An exciton in a dielectric quantum well

Both carriers lie in the midplane of a slab of width L = 2, with 4 times its surroundings' permittivity, so v = 1/r + 2Σ 0.6ⁿ/√(r² + 4n²) over n ≥ 1. In excitonic units the relative motion in the continuum plane has H = −½∇² + V, with V = −v. Enclose E, the second level with angular momentum m = 2.

Bounds are rounded outwards (lower ones down, upper ones up), and coefficients so as to lower each tangent and raise the parabola. Gaps and percentages come from the printed numbers.

On radial functions, with measure r dr, H = −½(d²/dr² + (1/r)d/dr) + 2/r² + V. Near 0, v ≈ 1/r + 0.9163, and far out v ≈ 4/r − 60/r³. Since V ≥ −4/r, the Coulomb level with one node, n = 7/2, gives E ≥ −4²/(2·3.5²) = −32/49. V is convex in 1/r, so it lies above its tangent at r = 5, −0.1517 − 2.479/r. Hence E ≥ −0.1517 − 2.479²/(2·3.5²) ≥ −0.4026. V is concave in r², so it lies below the parabola −0.618 + 0.002734r² that touches at r = 8.2. Its frequency is ω = √0.005468, so E ≤ −0.618 + 5ω ≤ −0.248.

Some values, each from the unrounded v:
r | r·v | V | tangent | parabola
0.2 | 1.18 | −5.91 | −12.5 | −0.618
0.7 | 1.62 | −2.31 | −3.69 | −0.617
2 | 2.43 | −1.22 | −1.39 | −0.607
4 | 3.06 | −0.765 | −0.771 | −0.574
5 | 3.24 | −0.647 | −0.648 | −0.550
7 | 3.47 | −0.496 | −0.506 | −0.484
10 | 3.66 | −0.366 | −0.400 | −0.345
20 | 3.88 | −0.194 | −0.276 | 0.476
40 | 3.97 | −0.0991 | −0.214 | 3.76

Temple's E ≥ ⟨H⟩ − variance/(ρ − ⟨H⟩) needs a floor ρ under all but two levels of m = 2. The tangent at r = 7, with n = 9/2, gives −0.0882 − 2.852²/(2·4.5²) ≥ −0.2891. That is used as ρ.

Lehmann's and Ritz's bounds from r² (1 + (α − 0.4)r)exp(−αr), with a geometric sequence of α chosen afresh in each row. The moments (uncertified) are Ritz's, and the variance is that of the mixture with the highest Temple bound. Gaps are relative to the binding at the best upper bound.
functions | first α | ratio | ⟨r⟩ | ⟨v⟩ | variance | lower | upper | gap/binding | seconds, given the α
2 | 0.63 | 1.3 | 7.78 | 0.528 | 4.1e-4 | −0.3596 | −0.3531 | 0.018 | 0.01
3 | 0.75 | 1.2 | 7.04 | 0.575 | 2.8e-6 | −0.356187 | −0.356151 | 1.0e-4 | 0.01
4 | 0.6 | 1.2 | 7.02 | 0.576 | 1.2e-5 | −0.35631 | −0.35614 | 4.8e-4 | 0.01
6 | 0.5 | 1.2 | 7.01 | 0.577 | 4.2e-8 | −0.35616672 | −0.35616608 | 1.8e-6 | 0.02
9 | 0.5 | 1.2 | 7.01 | 0.577 | 2.6e-9 | −0.356166190 | −0.356166152 | 1.1e-7 | 0.02

So −0.356166190 ≤ E ≤ −0.356166152. Half of the variance comes from r < 6.4 with two functions, and from r < 17 with 9. Relative to the binding energy, the earlier lower bounds fall short of the best upper one by 83% (Coulomb) and 13% (tangent).

Varying L:
L | tangent | parabola | lower | upper
0.7 | −0.549 | −0.299 | −0.49396 | −0.49395
1.4 | −0.4566 | −0.269 | −0.40462 | −0.40460
2 | −0.4026 | −0.248 | −0.35617 | −0.35616
2.8 | −0.351 | −0.2249 | −0.31133 | −0.31132
5.6 | −0.2524 | −0.1733 | −0.22745 | −0.22744